Quantum bond vibrations in a C₂₄H₁₈ skeleton with two seven-membered rings and two eight-membered rings

In a Su–Schrieffer–Heeger model without Coulomb terms, 24 π electrons in all, each of spin ½, move on 24 carbon atoms, bonded along 1–2–3–4–5–6–7–8–1, 5–13–14–15–16–17–18–19–12–13, 6–9–10–11–12, 9–24–23–22–21–20–10. The one-electron matrix h has −t on each of the 27 bonds, and each t is the coordinate of its own untruncated oscillator, with the potential (t − 1)²/κ and the quantum ω. In units of an unstrained bond's hopping, κ = 1 and ω = 0.1. Enclose the ground energy E, counted from the free oscillators' zero-point energy.

Bounds are rounded outwards (lower ones down, upper ones up), and both terms of a bond's energy are rounded so as to lower it. The tables' gaps come from the printed numbers.

At t = 1, det(x + h) = x²⁴ − 27x²² + 315x²⁰ − 2087x¹⁸ − 4x¹⁷ + 8671x¹⁶ + 64x¹⁵ − 23508x¹⁴ − 422x¹³ + 41860x¹² + 1470x¹¹ − 47904x¹⁰ − 2874x⁹ + 33264x⁸ + 3062x⁷ − 12437x⁶ − 1540x⁵ + 1945x⁴ + 228x³ − 94x² − 8x + 1. The occupied Hückel levels are −2.470, −2.073, −1.982, −1.663, −1.601, −1.547, −1.344, −1.293, −1.138, −0.438, −0.234, −0.077, which before rounding give −31.717. A Lewis structure that doubles 1–8, 2–3, 4–5, 6–7, 9–24, 10–11, 12–19, 13–14, 15–16, 17–18, 20–21, 22–23, at t = 2, gives E ≤ −12·3 = −36.

At any geometry the electrons' energy is at least −tr|X|, with X = h − μ, and tr|X| ≤ tr(A + XA⁻¹X)/2 for every matrix A > 0. That is quadratic in the t's, so H lies above a set of softened harmonic oscillators. For μ = 0 and a diagonal A, each atom adds −A/2. A bond gains −ct², with c the mean of 1/A on its two atoms, and its ground energy is −c/(1 − κc) + (ω/2)(√(1 − κc) − 1).
A = 2.5, as in McClelland's bound, gives E ≥ −24·1.25 − 27(0.6667 + 0.0113) = −48.306. Better, take A = 2.4 on the 18 atoms with two bonds and 2.8 on the six atoms with three bonds:
14 bonds of type 2–2: c = 5/12, 1 − κc = 7/12, energy −0.7143 − 0.0119
eight bonds of type 2–3: c = 65/168, 1 − κc = 103/168, energy −0.6311 − 0.0109
five bonds of type 3–3: c = 5/14, 1 − κc = 9/14, energy −0.5556 − 0.01
So E ≥ −(18·2.4 + 6·2.8)/2 − 14·0.7262 − 8·0.642 − 5·0.5656 = −48.1308.

From above, relaxing the bonds to t = 1 + κp, with p the bond order, moves the levels to −3.79, −3.26, −3.15, −2.68, −2.60, −2.51, −2.21, −2.04, −1.80, −0.86, −0.61, −0.26, at an elastic cost of 10.097. From the unrounded levels, that determinant gives E ≤ −41.461, and mixing in states with one phonon and one electron–hole pair gives E ≤ −41.580 (50 ms). The unrounded levels' HOMO–LUMO gap goes from 0.255 to 0.846. The tables give upper minus lower bound relative to the upper bound's gain over Hückel, here 9.863. The choice A = |X|, with μ at the Fermi level, makes the inequality exact at one geometry. At the relaxed one its diagonal is 2.10, 2.09, 2.11, 2.08, 2.32, 2.30, 2.09, 2.09, 2.32, 2.39, 2.01, 2.39, 2.30, 2.09, 2.10, 2.11, 2.09, 2.12, 2.07, 2.00, 2.14, 2.07, 2.12, 2.07. The first two rows are worked above, and the last bound is a separate certificate with a full matrix A.
A | E ≥ | gap
a number | −48.306 | 68%
by number of bonds | −48.1308 | 66%
|X| with every t ≈ 1.58 | no bound: the oscillators are unstable | undefined
|X| at the relaxed geometry | no bound: the oscillators are unstable | undefined
optimized (0.1 s) | −42.170 | 6.0%

The optimized A leaves frequencies of 0.12 to 0.80 times ω. Against the determinant it loses 0.709, 10% of that in the potential's minimum and 90% in zero-point energy, while the phonon admixture gains 0.119. Uncertified:
bonds | Hückel p | relaxed t | mean t in the lower bound
1–2 | 0.68 | 1.82 | 1.72
1–8 | 0.58 | 1.43 | 1.51
2–3 | 0.56 | 1.42 | 1.49
3–4 | 0.70 | 1.83 | 1.74
4–5 | 0.51 | 1.40 | 1.46
5–6 | 0.41 | 1.36 | 1.40
5–13 | 0.61 | 1.73 | 1.62
6–7 | 0.55 | 1.44 | 1.51
6–9 | 0.55 | 1.69 | 1.55
7–8 | 0.68 | 1.81 | 1.71
9–10 | 0.45 | 1.40 | 1.43
9–24 | 0.55 | 1.43 | 1.53
10–11 | 0.53 | 1.41 | 1.51
10–20 | 0.60 | 1.73 | 1.59
11–12 | 0.67 | 1.80 | 1.69
12–13 | 0.40 | 1.32 | 1.37
12–19 | 0.50 | 1.39 | 1.43
13–14 | 0.52 | 1.42 | 1.47
14–15 | 0.70 | 1.82 | 1.75
15–16 | 0.56 | 1.43 | 1.48
16–17 | 0.69 | 1.82 | 1.75
17–18 | 0.56 | 1.42 | 1.47
18–19 | 0.71 | 1.84 | 1.77
20–21 | 0.63 | 1.49 | 1.62
21–22 | 0.66 | 1.79 | 1.65
22–23 | 0.60 | 1.45 | 1.58
23–24 | 0.69 | 1.81 | 1.69

one change | range of relaxed t | E ≥, relaxed A | E ≥, optimized A | E ≤ | gap
ω = 0.03 | as above | unstable | −41.709 | −41.499 | 2.1%
ω = 0.3 | as above | unstable | −43.333 | −41.777 | 15%
ω = 0.5 | as above | unstable | −44.356 | −41.938 | 24%
ω = 1 | as above | unstable | −46.608 | −42.255 | 41%
κ = 0.1 | 1.04 to 1.07 | −32.778 | −32.774 | −32.692 | 8.4%
κ = 0.2 | 1.08 to 1.15 | −33.834 | −33.823 | −33.667 | 8.0%
κ = 0.3 | 1.11 to 1.22 | −34.888 | −34.867 | −34.643 | 7.7%
κ = 1.2 | 1.37 to 2.03 | unstable | −44.291 | −43.628 | 5.6%
κ = 1.5 | 1.44 to 2.33 | unstable | −47.521 | −46.766 | 5.0%